24 spin-polarized electrons on Haldane's sphere at 2l = 30 with V₁ and V₃ repulsion

N = 24 spin-polarized electrons share the 31 orbitals of one Landau level on a sphere, a finite shell with l = 15. That is the value 2l = (5/4) N of the conjugate Laughlin ν = 4/5 state. With n_m the number of pairs of angular momentum 2l − m (m odd), and Haldane's pseudopotentials V_m as coefficients,
H = n₁ + 0.75 n₃.
Bound the ground-state energy E.

Bounds are rounded outwards (lower ones down, upper ones up), and the certificate's constant down. Gaps come from the printed numbers.

The 15 numbers n_m ≥ 0 sum to 276. Spread evenly over the pair states they give 59.5032, the mean energy of all 2,629,575 states. The occupations 1100111111111111000011111111110 of the L_z orbitals give E ≤ 56.6379. An unrestricted determinant (0.1 s) gives E ≤ 55.9497. The best vector in 48,417 occupation states (18 s) gives E ≤ 54.9759. Gaps to the best upper bound are given as shares of the 4.5273 gained below that mean.

Minimizing ⟨H⟩ over mean n_m, under conditions that every state obeys, bounds E from below. The rank-k density multipole has the square G_k = 24 + 2 Σ R_k(m) n_m ≥ 0, where the 6j symbol in R_k(m) = 31(−1)^m{15 15 30−m; 15 15 k} makes it a polynomial in x = (30 − m)(31 − m)/480 − 1: R₁ = x, R₂ = (480 x² + x − 160)/319. The seven holes form h_m = n_m − (17/31) w_m ≥ 0 pairs in a channel of w_m states, so n₁ ≥ 1003/31, n₃ ≥ 935/31, n₅ ≥ 867/31 and so on.
The G_k with k ≤ 2 leave the bound at the trivial 0.
With G₁, …, G₃ alone, the minimum 27.3451 has n₁ ≈ 27.35, n₅ ≈ 125.33, n₁₇ ≈ 103.76 and n₁₉ ≈ 19.56, where R₃ ≈ 0.136, −0.426, 0.337, 0.139 and G₁ = G₂ = G₃ = 0. Dually, with rounded multipliers, every V_m ≥ 0.1687 + 0.5641 R₁ + 0.6470 R₂ + 0.3915 R₃, and Σ R_k n_m ≥ −12, so E ≥ 276·0.1687 − 12·1.6026 ≥ 27.3300.
With G₁, …, G₄ alone, the minimum 34.6819 has n₁ ≈ 34.68, n₅ ≈ 102.56, n₁₃ ≈ 33.81, n₁₅ ≈ 81.20 and n₂₉ ≈ 23.74, where R₄ ≈ −0.174, −0.042, −0.034, −0.286, 0.958 and G₁ = G₂ = G₃ = G₄ = 0. Dually, again with rounded multipliers, every V_m ≥ 0.2047 + 0.5533 R₁ + 0.6347 R₂ + 0.4589 R₃ + 0.1740 R₄, so E ≥ 276·0.2047 − 12·1.8209 ≥ 34.6464.
With G₁, …, G₅ alone, the minimum 35.2429 has n₁ ≈ 35.24, n₅ ≈ 99.99, n₁₃ ≈ 64.22, n₁₅ ≈ 42.44, n₂₃ ≈ 7.98 and n₂₅ ≈ 26.13, where R₅ ≈ −0.378, 0.315, −0.322, −0.103, 0.151, −0.242 and G₁ = G₂ = G₃ = G₄ = G₅ = 0.
With G₁, …, G₈ alone, the minimum 37.9577 has n₁ ≈ 37.22, n₃ ≈ 0.989, n₅ ≈ 85.69, n₉ ≈ 10.08, n₁₁ ≈ 63.44, n₁₉ ≈ 63.82, n₂₁ ≈ 7.69 and n₂₉ ≈ 7.08, where R₈ ≈ −0.362, 0.267, −0.292, 0.283, −0.011, 0.290, −0.054, 0.850 and G₁ = G₂ = G₃ = G₄ = G₆ = G₇ = G₈ = 0.
Each row gives the bound, and the multipole that its minimum violates most, both from unrounded n_m.
conditions | E ≥ | gap | worst multipole | time
G_k, k ≤ 2 | 0.0000 | 1214% | G₃ = −249 | <1 ms
G_k, k ≤ 3 | 27.3451 | 610% | G₄ = −99 | 1 ms
G_k, k ≤ 4 | 34.6819 | 448% | G₇ = −87 | 2 ms
G_k, k ≤ 5 | 35.2429 | 436% | G₈ = −128 | 2 ms
G_k, k ≤ 6 | 35.2429 | 436% | G₈ = −128 | 3 ms
G_k, k ≤ 8 | 37.9577 | 376% | G₉ = −117 | 4 ms
G_k, k ≤ 10 | 48.4766 | 144% | G₁₄ = −58 | 7 ms
G_k, k ≤ 12 | 48.9614 | 133% | G₁₄ = −55 | 10 ms
G_k, k ≤ 16 | 49.8599 | 113% | G₁₇ = −7.2 | 10 ms
G_k, k ≤ 20 | 50.4176 | 101% | all ≥ 0 | 10 ms
all G_k, holes | 54.9758 | 0.0022% | all ≥ 0 | 0.6 s

A rounded certificate for the full linear program subtracts
h₁ + 0.75 h₃
from H, leaving the constant 54.9758064 and pair energies ≥ 0.0000000. So E ≥ 0 + 54.9758064 ≥ 54.9758.

In all, 54.9758 ≤ E ≤ 54.9759.

The mean n_m for m ≤ 19 at each optimum, and the structure factor from all the unrounded n_m (uncertified):
m | x | spread evenly | linear program | best trial
1 | 0.81 | 35.02 | 32.35 | 32.35
3 | 0.58 | 32.65 | 30.16 | 30.16
5 | 0.35 | 30.27 | 37.05 | 33.22
7 | 0.15 | 27.90 | 28.11 | 29.42
9 | −0.04 | 25.52 | 23.58 | 25.91
11 | −0.21 | 23.15 | 21.39 | 23.02
13 | −0.36 | 20.77 | 19.19 | 20.51
15 | −0.50 | 18.40 | 17.00 | 18.30
17 | −0.62 | 16.03 | 15.15 | 16.11
19 | −0.73 | 13.65 | 20.76 | 13.83
G_k/24 for k = 1, …, 12, linear program: 0, 0.22, 0, 0.04, 0.88, 0.30, 0.15, 0.25, 0, 0.47, 0.52, 0.25.
Best trial: 0.00, 0.02, 0.12, 0.39, 0.47, 0.32, 0.21, 0.20, 0.26, 0.33, 0.36, 0.35.

Adding ⟨H⟩ ≤ 54.9759 and extremizing each quantity proves that every ground state has 32.35 ≤ ⟨n₁⟩ ≤ 32.36, 30.16 ≤ ⟨n₃⟩ ≤ 30.17, 0.16 ≤ ⟨G₅⟩ ≤ 21.48 and G₁ ≤ 7.02. As L(L + 1) = 240 G₁, its angular momentum is L ≤ 40, out of a possible 84.